Gap of an Ising-like XXZ ferromagnet on the stack of honeycomb layers

Spins ½ sit on the stack of honeycomb layers (each site has 3 in-plane bonds and 2 interlayer bonds). H sums a term h over the bonds: P + (3/2)Q on in-plane bonds and P + Q on interlayer bonds, where P projects on |↑↑⟩ − |↓↓⟩ and Q on the singlet. Bound the least nonzero level Δ in the limit of large tori.

All bounds are rounded outwards (lower ones down, upper ones up). The percentage width comes from the printed bounds.

In Pauli matrices, h = 5/8 − (5/8)XX′ − (1/8)YY′ − (1/8)ZZ′ on in-plane bonds and h = 1/2 − (1/2)XX′ on interlayer bonds. The two uniform products of |↑⟩ ± |↓⟩ have zero energy, and overlap by 0 per site.

Upper bounds. Call one ground state's spin 0 and the orthogonal spin 1. Then h on in-plane bonds gives 01 the energy 5/4, with amplitude −1/4 for 01 ↔ 10; h on interlayer bonds gives 01 the energy 1, with amplitude 0 for 01 ↔ 10. Waves of a few flips become orthogonal to both ground states on large tori. One flip spread evenly over all sites costs 3 × 1 + 2 × 1 = 5.

Lower bounds come from H² ≥ γH. In H², products of disjoint bonds are ≥ 0, and adjacent ones obey {h,h′} ≥ −c(h + h′), with c set by the worse parity sector of three spins:
in-plane then in-plane, on ↑↑↑, ↓↓↑, ↓↑↓, ↑↓↓: h + h′ = [[4,−2,0,−2], [−2,5,−3,0], [0,−3,6,−3], [−2,0,−3,5]]/4, {h,h′} = [[8,−10,12,−10], [−10,12,−15,13], [12,−15,18,−15], [−10,13,−15,12]]/16, c = 1/20
in-plane then interlayer, on ↑↑↑, ↓↓↑, ↓↑↓, ↑↓↓: h + h′ = [[4,−2,0,−2], [−2,4,−2,0], [0,−2,5,−3], [−2,0,−3,5]]/4, {h,h′} = [[4,−4,5,−5], [−4,4,−5,5], [5,−5,6,−6], [−5,5,−6,6]]/8, c = (−12 + √155)/22 ≤ 0.021
interlayer then interlayer, on ↑↑↑, ↓↓↑, ↓↑↓, ↑↓↓: h + h′ = [[2,−1,0,−1], [−1,2,−1,0], [0,−1,2,−1], [−1,0,−1,2]]/2, {h,h′} = [[1,−1,1,−1], [−1,1,−1,1], [1,−1,1,−1], [−1,1,−1,1]]/2, c = 0
Also h ≤ h² ≤ (3/2)h on in-plane bonds and h² = h on interlayer bonds. So the weakest bonds, the in-plane ones, are left with γ = 1 − 4 × 0.05 − 4 × 0.021, and Δ ≥ 0.716.

Knabe's argument squares the star of bonds at each site, which counts each adjacent pair once and each h² twice. The star of 5 has gap 1. Then the weakest bonds, the in-plane ones, are left with γ = 1 + 1 − 3/2, and Δ ≥ 1/2.
The squares of bonds have gap 2. Square each instead, correct the count of h², and pay c for the adjacent pairs left over. Then the weakest bonds, the in-plane ones, are left with γ = 2 × 2 − 3/2 − 4 × 0.05, and Δ ≥ 23/10.

A semidefinite program instead splits H² − γH, sharing out its nearby products and each P and Q among clusters so that every cluster's operator is ≥ 0:
clusters added | shapes so far | unknown weights | Δ ≥ | seconds
three connected sites | 3 | 8 | 0.999 | 0.02
a site with its neighbours and all their mutual bonds | 4 | 15 | 0.999 | 0.04
loops of 4 and 6 sites | 6 | 27 | 3.99 | 0.07
all connected sets of 4 | 16 | 90 | 3.99 | 0.1
all connected sets of 5 | 46 | 449 | 3.99 | 0.5
two loops with a common bond, up to 7 sites | 48 | 477 | 4.99995 | 0.7
Without the products of disjoint bonds, the last row would give 0.999.

So 4.99995 ≤ Δ ≤ 5, a width of 0.0010% of the upper bound.